Exactly solvable pieces for the mixed-spin (1/2, 5/2) Heisenberg model on a modulated triangular lattice, J = (1, 1/4, −1, −1)

Spins 1/2 (A sites) and 5/2 (B sites) sit on an infinite triangular lattice with a periodic pattern of couplings. Its 2D cell has three sites (A, B1, B2), and A(1,0) is A shifted by (1,0) cells. Each cell's nine bonds form four symmetry classes:
class 1, J₁ = 1: A–A(1,0) (making chains)
class 2, J₂ = 1/4: B1–B1(1,0), B2–B2(1,0) (making chains)
class 3, J₃ = −1: A–B1, A–B1(−1,0), A–B2, A–B2(1,0) (making one-dimensional strands)
class 4, J₄ = −1: B1–B2(0,1), B1–B2(1,1) (making chains)
H = Σ J Sᵢ·Sⱼ counts each bond once, with ħ = 1. Bound the ground-state energy per site, e.

Decimal bounds are rounded outwards (lower ones down, upper ones up). Gaps and percentages come from the printed numbers.

Let cₖ be the mean of ⟨S·S⟩ over class k. The classes have 1/3, 2/3, 4/3 and 2/3 bonds per site, so e = (1/3)c₁ + (1/6)c₂ − (4/3)c₃ − (2/3)c₄. An operator inequality on a small piece, averaged over its symmetry copies, constrains c₁, c₂, c₃ and c₄ in any state. Minimizing e under such constraints gives a lower bound. A piece's sites are numbered as listed, and a sum of spins shares its letter with its quantum number.

Single bonds allow −3/4 ≤ c₁ ≤ 1/4 for spins 1/2 and 1/2, −35/4 ≤ c₂, c₄ ≤ 25/4 for spins 5/2 and 5/2 and −7/4 ≤ c₃ ≤ 5/4 for spins 1/2 and 5/2, so e ≥ −181/24, with the optimum c = (−3/4, −35/4, 5/4, 25/4).

Stars.
(a) On the two-arm star {A, A(1,0), A(−1,0)}, K = S₂+S₃ and T = S₁+K give S₁·K = (1/2)T(T+1) − (1/2)K(K+1) − 3/8, with minimum −1 at (K, T) = (1, 1/2) (next 0 at (0, 1/2), then 1/2 at (1, 3/2)). Its two bonds of class 1 give 2c₁ ≥ −1, which the last optimum's −3/2 violates.
(b) On the two-arm star {B1, B1(1,0), B1(−1,0)}, K = S₂+S₃ and T = S₁+K give S₁·K = (1/2)T(T+1) − (1/2)K(K+1) − 35/8, with minimum −15 at (K, T) = (5, 5/2) (next −25/2 at (4, 3/2), then −23/2 at (5, 7/2)). Its two bonds of class 2 give 2c₂ ≥ −15, which the last optimum's −35/2 violates.
By c₃ ≤ 5/4, c₄ ≤ 25/4, (a) and (b), e = (4/3)(−c₃) + (2/3)(−c₄) + (1/6)(2c₁) + (1/12)(2c₂) ≥ −5/3 − 25/6 − 1/6 − 5/4 = −29/4, now at c = (−1/2, −15/2, 5/4, 25/4).

Simplices gain nothing, as c = (−1/2, −15/2, 5/4, 25/4) still satisfies all 3 inequalities kept for these pieces, which aren't listed here.

Complete multipartite pieces gain nothing, as c = (−1/2, −15/2, 5/4, 25/4) still satisfies all 4 inequalities kept for these pieces, which aren't listed here.

Pieces with weighted inner bonds.
(c) On the triangle {B1, B2(0,1), B2(1,1)}, K = S₂+S₃ and T = S₁+K give −2S₁·K + S₂·S₃ = −T(T+1) + (3/2)K(K+1), with minimum −75/4 at (K, T) = (4, 13/2) and (5, 15/2) (next −71/4 at (3, 11/2), then −63/4 at (2, 9/2)). Its bonds 2–3 (class 2) and 1–2, 1–3 (class 4), counted with their weights, give c₂ − 4c₄ ≥ −75/4, which the last optimum's −65/2 violates.
(d) On the triangle {B1, A, A(1,0)}, K = S₂+S₃ and T = S₁+K give −2S₁·K + 5S₂·S₃ = −T(T+1) + (7/2)K(K+1) + 5, with minimum −15/4 at (K, T) = (0, 5/2) and (1, 7/2) (next 13/4 at (1, 5/2), then 33/4 at (1, 3/2)). Its bonds 2–3 (class 1) and 1–2, 1–3 (class 3), counted with their weights, give 5c₁ − 4c₃ ≥ −15/4, which the last optimum's −15/2 violates.
By c₃ ≤ 5/4, (c) and (d), e = (16/15)(−c₃) + (1/6)(c₂ − 4c₄) + (1/15)(5c₁ − 4c₃) ≥ −4/3 − 25/8 − 1/4 = −113/24, now at c = (1/4, 25/4, 5/4, 25/4).

Trial states give upper bounds.
Put all spins up. Then 0 of 1, 0 of 2, 0 of 4 and 0 of 2 bonds are antiparallel, so c = (1/4, 25/4, 5/4, 25/4) and e ≤ −113/24 < −4.7083.

Each row keeps the pieces above it, except in the last column. Gaps run from the exact fractions above to the −113/24 of the collinear state, relative to its magnitude.
pieces added | inequalities kept for these pieces (the strongest for each left side) | e ≥ | gap | e ≥ from these and single bonds
single bonds | 8 | −7.5417 | 60% | −7.5417
stars | 21 | −7.2500 | 54% | −7.2500
simplices | 3 | −7.2500 | 54% | −7.5417
complete multipartite pieces | 4 | −7.2500 | 54% | −7.5417
pieces with weighted inner bonds | 347 | −4.7084 | 0% | −4.7084
Of the inequalities kept in all rows together, 371 aren't printed above, as no bound in the table needs them.

The bounds meet, so e = −113/24 and the collinear state is an exact ground state. With e ≤ −113/24, the inequalities above force c₁ = 1/4; c₂ ≥ −7.500; c₃ = 5/4; c₄ ≥ 2.812.

Varying J₃ alone needs no new inequality. The bound is then a broken line:
J₃ | optimal c | e ≥
−2 to −1/5 | (1/4, 25/4, 5/4, 25/4) | −73/24 + (5/3)J₃
−1/5 to 0 | (−1/2, 5/4, 5/16, 5) | −79/24 + (5/12)J₃
From J₃ = −2 to −1/5 the bound equals the energy of the collinear state, which is therefore a ground state there.